CO¹³⁺ at a bond length of 0.4: finding a lower bound with a short, complete proof

An electron moves around two fixed nuclei on the z axis: A, of charge 8, at z = −0.2, and B, of charge 6, at z = 0.2. Its distances are a from A and b from B. E is the ground-state energy. In atomic units, without the constant Coulomb energy between A and B,
  H = −∇²/2 + V, with V = −8/a − 6/b.
A large variational calculation gives a computed E, which guides the searches but is not used in the proofs. The task is to prove a lower bound without a basis set, and to find an upper bound.

Use the prolate spheroidal coordinates λ = 5(a + b)/2 and μ = 5(a − b)/2, and let p = λ² − μ², so that λ ≥ 1, −1 ≤ μ ≤ 1 and V = 10μ/p − 70λ/p. The lowest state is unique and has no nodes, so it is a function of λ and μ. With Δ = ∇²,
  |∇λ|² = 25(λ² − 1)/p, |∇μ|² = 25(1 − μ²)/p, ∇λ·∇μ = 0, Δλ = 50λ/p, Δμ = −50μ/p.

The local energy of φ = exp(−S) is
  W = Hφ/φ = V + ΔS/2 − |∇S|²/2.
For any state ψ of this form, integration by parts gives ⟨ψ|H − W|ψ⟩ = ∫|∇ψ − ψ∇φ/φ|²/2 ≥ 0, so E ≥ inf W (Barta's inequality). Here S must be finite inside the region. It may have cusps, but no kink across a surface, which would add a delta function to W. To be checked by hand, the proof must be short, so allow at most 20 terms in the numerator of W minus a constant, as one fraction in λ and μ. Limits are for ε → 0⁺. Proved bounds are rounded outwards, the window comes from the printed bounds, and its percentage is rounded up.

A beam search adds simple terms to S one at a time, within that limit, with constants sized from the variational calculation. At each step it keeps up to three forms of S, judged by their gap to the computed E and the length of the numerator, and in all it tries about 80. The steps below retrace the winning form, and show in hindsight that all but the last fall short of the final bound. Each new term is compared with others that are picked afterwards, from those that do clearly worse, or from the best few of those that are too long for the search.

Start with S = αλ + βμ, for which
  W = −25α²(λ² − 1)/(2p) − 25β²(1 − μ²)/(2p) + 5(5α − 14)λ/p + 5(2 − 5β)μ/p.
A search over simple configurations finds a few that bound inf W from above.
  At λ = 1, μ = ε − 1 (at A), εW tends to C₁ = 25α/2 + 25β/2 − 40, which must not be negative.
  At λ = 1.5, μ = 1 (on the axis, 0.10 from B), W is W₁ = −25α²/2 + 30α − 20β − 76.
So inf W ≤ W₁ + 8C₁/5 = −25α²/2 + 50α − 140 = −90 − 25(α − 2)²/2. Whatever the coefficients, that is at most −90.

Some candidates for a term γf, with all the coefficients optimized (computed):
  f | terms in the numerator | best γ | inf W
  ln(3 − μ) | 11 | 10 | −50
  μ⁴/λ² | 15 | −0.48 | −66
  μ²/(1 + μ²) | 21 | −1.5 | −60
  1/(2 + μ) | 17 | −2.6 | −62
  ln(2 − μ²) | 13 | 0.68 | −55
Another candidate within the limit, 1/(4 − μ), does better at this step. But the winning form has f = ln(3 − μ), for which Δf = (50μ/(3 − μ) − 25(1 − μ²)/(3 − μ)²)/p, so that S = αλ + βμ + γ ln(3 − μ) and
  W = −25α²(λ² − 1)/(2p) + 5(5α − 14)λ/p + 5(2 − 5β)μ/p + 25γμ/(p(3 − μ)) − 25γ(1 − μ²)/(2p(3 − μ)²) − 25(1 − μ²)(β − γ/(3 − μ))²/(2p).
A search over simple configurations finds a few that bound inf W from above.
  At λ = 1.5, μ = −0.75 (0.15 from A), W is W₁ = −250α²/27 − 175β²/54 + 140βγ/81 − 56γ²/243 + 200α/9 + 100β/9 − 776γ/243 − 200/3.
  At λ = 1, μ = −0.75 (between A and B, 0.050 from A), W is W₂ = −25β²/2 + 20βγ/3 − 8γ²/9 + 400α/7 + 300β/7 − 776γ/63 − 1240/7.
  At λ = 1.25, μ = 0.75 (0.10 from B), W is W₃ = −225α²/32 − 175β²/32 + 175βγ/36 − 175γ²/162 + 125α/4 − 75β/4 + 1175γ/162 − 80.
So inf W ≤ 7W₁/10 + W₂/10 + W₃/5 = −6815α²/864 − 3985β²/864 + 923βγ/324 − 1133γ²/2430 + 6935α/252 + 2095β/252 − 34301γ/17010 − 1688/21, which is concave. Whatever the coefficients, that is at most −49.75.

Some candidates for a term δf, with all the coefficients optimized (computed):
  f | terms in the numerator | best δ | inf W
  λμ² | 20 | 0.040 | −50.13
  ln(1 + λ) | 16 | −0.42 | −49.54
  μ²/(1 + μ²) | 35 | −0.18 | −49.31
  λ/(2 + λ) | 31 | −0.74 | −49.53
Another candidate within the limit, μ⁴, does better at this step. But the winning form has f = ln(1 + λ), for which Δf = 25/(λ² − μ²), so that S = αλ + βμ + γ ln(3 − μ) + δ ln(1 + λ).
The optimum has α ≈ 1.99, β ≈ 3.97, γ ≈ 9.91 and δ ≈ −0.424. To leave room to round the coefficients, aim for E ≥ −49.7.

Round the coefficients to fractions one at a time, optimizing the rest again. Repeat with larger denominators, and keep the shortest proof found. With S = 1.992λ + 4μ + 10 ln(3 − μ) − 0.424 ln(1 + λ),
  p(V + 49.7) = 49.7λ² − 70λ + 10μ − 49.7μ²
  pΔS/2 = 49.8λ − 10.6λ/(1 + λ) + 5.3(λ² − 1)/(1 + λ)² − 100μ + 250μ/(3 − μ) − 125(1 − μ²)/(3 − μ)²
  p|∇S|²/2 = 12.5(1.992 − 0.424/(1 + λ))²(λ² − 1) + 12.5(1 − μ²)(4 − 10/(3 − μ))²
The variables separate, as p(W + 49.7) = F + G with
  F = −20.2λ + 49.7λ² − 10.6λ/(1 + λ) + 5.3(λ² − 1)/(1 + λ)² − 12.5(1.992 − 0.424/(1 + λ))²(λ² − 1)
  G = −90μ − 49.7μ² + 250μ/(3 − μ) − 125(1 − μ²)/(3 − μ)² − 12.5(1 − μ²)(4 − 10/(3 − μ))²
Numerically, F is lowest near λ = 1.01, at 24.20, and G near μ = 0.71, at −24.10. As p > 0, it is enough to prove F ≥ 24.15 and G ≥ −24.15.
Clearing the denominators of F,
  N = 2500(1 + λ)(F − 24.15) = 3207 − 5741λ + 2536λ² + 248λ³
Put λ = 1 + w, with w ≥ 0. Then
  N = 250 + 75w + 3280w² + 248w³
Clearing the denominators of G,
  M = 20(3 − μ)²(24.15 + G) = 847 − 98μ − 3163μ² + 164μ³ + 3006μ⁴
Put μ = 2v − 1, with 0 ≤ v ≤ 1. Then
  M = 624 − 10608v + 57524v² − 94880v³ + 48096v⁴
    Its terms come closest to cancelling near v = 0.86, so try simple squares, including some that are small there, and choose among them by linear programming:
    = 13(12 − 104v + 105v²)²/3 + 17v(2 − 3v²)² + 13v²(1 − v)³ + 140v(1 − v)²(1 − v²) + 5v²/3 + 3v³ + 2v⁴
In the final forms, every term is a product of squares and of factors that are nonnegative in the allowed ranges, so W ≥ −49.7 everywhere, and E ≥ −49.7.

For an upper bound, try ψ = P exp(−S), with S = αλ and P a polynomial. With the parameters optimized (computed), a constant polynomial gives −44.18. Add up to three more terms, one at a time, for as long as each closes at least 5% of the gap to the computed E and leaves the working short.
For the first of them, 10 candidates are tried. The best, and a few of those that do clearly worse, would give:
  λμ: −45.34
  μ²: −46.11
  μ: −45.74
  λ³: −44.19
  λμ²: −45.99
Keep μ².
The other nine are tried for the next term, and are listed in the same way:
  μ³: −47.31
  λ²: −46.11
  μ: −48.13
Keep μ.
The other eight are tried for the next term, and are listed in the same way:
  λ²μ²: −48.13
  λ: −48.13
  λ³: −48.13
  μ³: −48.31
Keep μ³.

Take S = 9λ/5 and P = 12 + 13μ² − 9μ − 5μ³. By the variational principle E ≤ ⟨WP² + |∇P|²/2⟩/⟨P²⟩, where ⟨X⟩ is the mean of X with weight exp(−2S). Here
  W = V + ΔS/2 − |∇S|²/2 = (81 − 50λ + 20μ − 81λ²)/(2p)
  P² = 144 − 216μ + 393μ² − 354μ³ + 259μ⁴ − 130μ⁵ + 25μ⁶
  |∇P|²/2 = 25(81 − 468μ + 865μ² − 312μ³ − 721μ⁴ + 780μ⁵ − 225μ⁶)/(2p)
The volume element is proportional to λ² − μ², with μ from −1 to 1 and λ from 1 to ∞. Every integrand is then a polynomial times exp(−kλ), and the integrals Aₙ of λⁿ exp(−kλ) obey Aₙ = A₀ + nAₙ₋₁/k.
With the exact means, ⟨P²⟩ ≈ 289.51 and ⟨WP² + |∇P|²/2⟩ ≈ −13987, which proves E ≤ −48.31.

Together, −49.7 ≤ E ≤ −48.31, a window of 1.39. The continuum starts at 0, so the state is bound, and the window is at most 2.9% of its binding energy.